Torsional levels of 4-hydroxythiazole

Let φ be the N–C–O–H dihedral angle of 4-hydroxythiazole (SMILES Oc1cscn1). In cm⁻¹, on 2π-periodic functions,

H = −F d²/dφ² + V, F = 21.1, V = 1273 − 633 cos φ − 640 cos 2φ.

V was fitted to MP2/def2-TZVP energies along a relaxed scan (rms error 4 cm⁻¹), and F to the inverse reduced moment of inertia; the rounded numbers define H. Let E₀ < E₁ < … be the levels whose states are even in φ. Bound the ground level E₀ and the spacings above it, and find what they prove about the shape of 4-hydroxythiazole. All claims are about this model, not about experiment.

Bounds, including derived ones, the tabulated min U and any figure marked "at least", are rounded outwards (lower ones down, upper ones up). Percentages come from the printed numbers.

Between 0° and 180°, V peaks at 104° (1991.3). The well at 0° has V = 0.00 and V″ = 3193.0, so its harmonic quantum is √(2·21.1·3193.0) = 367.08 and its harmonic ground level 183.54. The well at 180° has V = 1266.00 and V″ = 1927.0, so its harmonic quantum is √(2·21.1·1927.0) = 285.17 and its harmonic ground level 1408.59.

For any S(φ), Barta's inequality with exp S gives E₀ ≥ min U, where U = V − 21.1(S″ + S′²). A cosine series S makes U a polynomial in cos φ, whose minimum is checked by Sturm's theorem.

S = 8.47 cos φ gives U ≈ 516.134 − 454.283 cos φ + 116.866 cos 2φ, with the minimum 178.531 at 14°.

S = 8.82016 cos φ − 0.08501 cos 2φ gives a U with the minima 178.9305 at 0° and 178.9308 at 24°.

S = 9.034375 cos φ − 0.1711042 cos 2φ + 0.0145567 cos 3φ gives a U with the minima 178.94807 at 10° and 178.94808 at 33°.

cosines in S | best min U found | distance to the upper bound 178.949206, relative to the zero-point energy 179 | time
1 | 178.53 | 0.23% | 90 ms
2 | 178.930 | 0.011% | 100 ms
3 | 178.9480 | 0.00067% | 200 ms
4 | 178.949117 | 5.0×10⁻⁵% | 200 ms

Excited levels need another argument. Keep cos mφ for m ≤ M. Within the omitted waves H ≥ 21.1m², and only the first 2 of them couple back, so a finite matrix bounds every level from below. That floor passes E₂ only from m ≈ √(1402/21.1) = 8.2. The upper ends are Ritz values, and the results after this table use M = 20. Rows that would repeat the one above are left out.

M | E₀ | E₂ | time
4 | [93, 207] | [687, 1411] | 5 ms
8 | [178.87, 179.06] | [1311, 1402] | 6 ms
12 | [178.949198, 178.949229] | [1401.559296, 1401.559297] | 10 ms
16 | [178.949205, 178.949206] | [1401.559296, 1401.559297] | 10 ms

In this table Barta's bound with 4 cosines is passed at M = 12. The lowest harmonic level, 183.54, is too high by at least 4.5.

With E₁ in [855.2267, 855.2268], the spacing E₁ − E₀ is 676.27 to 676.28. The same truncation works in the other sector, where the bounds are subtracted before rounding. Among sin mφ, the lowest level is 348.23 to 348.24 above E₀. E₀ is about 1812.4 below the lowest peak, at 104°.

Which levels belong to the well at 180°? A Ritz vector's residual, over the certified distance to the neighbouring levels, bounds the error in any probability (Davis–Kahan), here by 2×10⁻⁷. The weights from 104° to 180°, with its symmetric images, are:

level | energy | weight
E₀ | [178.949205, 178.949206] | ≤ 0.001
E₁ | [855.2267, 855.2268] | ≤ 0.001
E₂ | [1401.559296, 1401.559297] | ≥ 0.999

So E₂ is the first of these levels to lie mostly in that range, and it is below the well's rim, 1991.3. That conformer of 4-hydroxythiazole is 1222.6 to 1222.7 cm⁻¹ above the ground level. Against the well at 0°, the minima alone would say 1266.00, and the harmonic levels 1225.05.

Gaps and ratios use the printed bounds unless stated. Intermediate decimals and uncertified values are each rounded from full precision, but the harmonic levels and the differences between wells use the printed ones.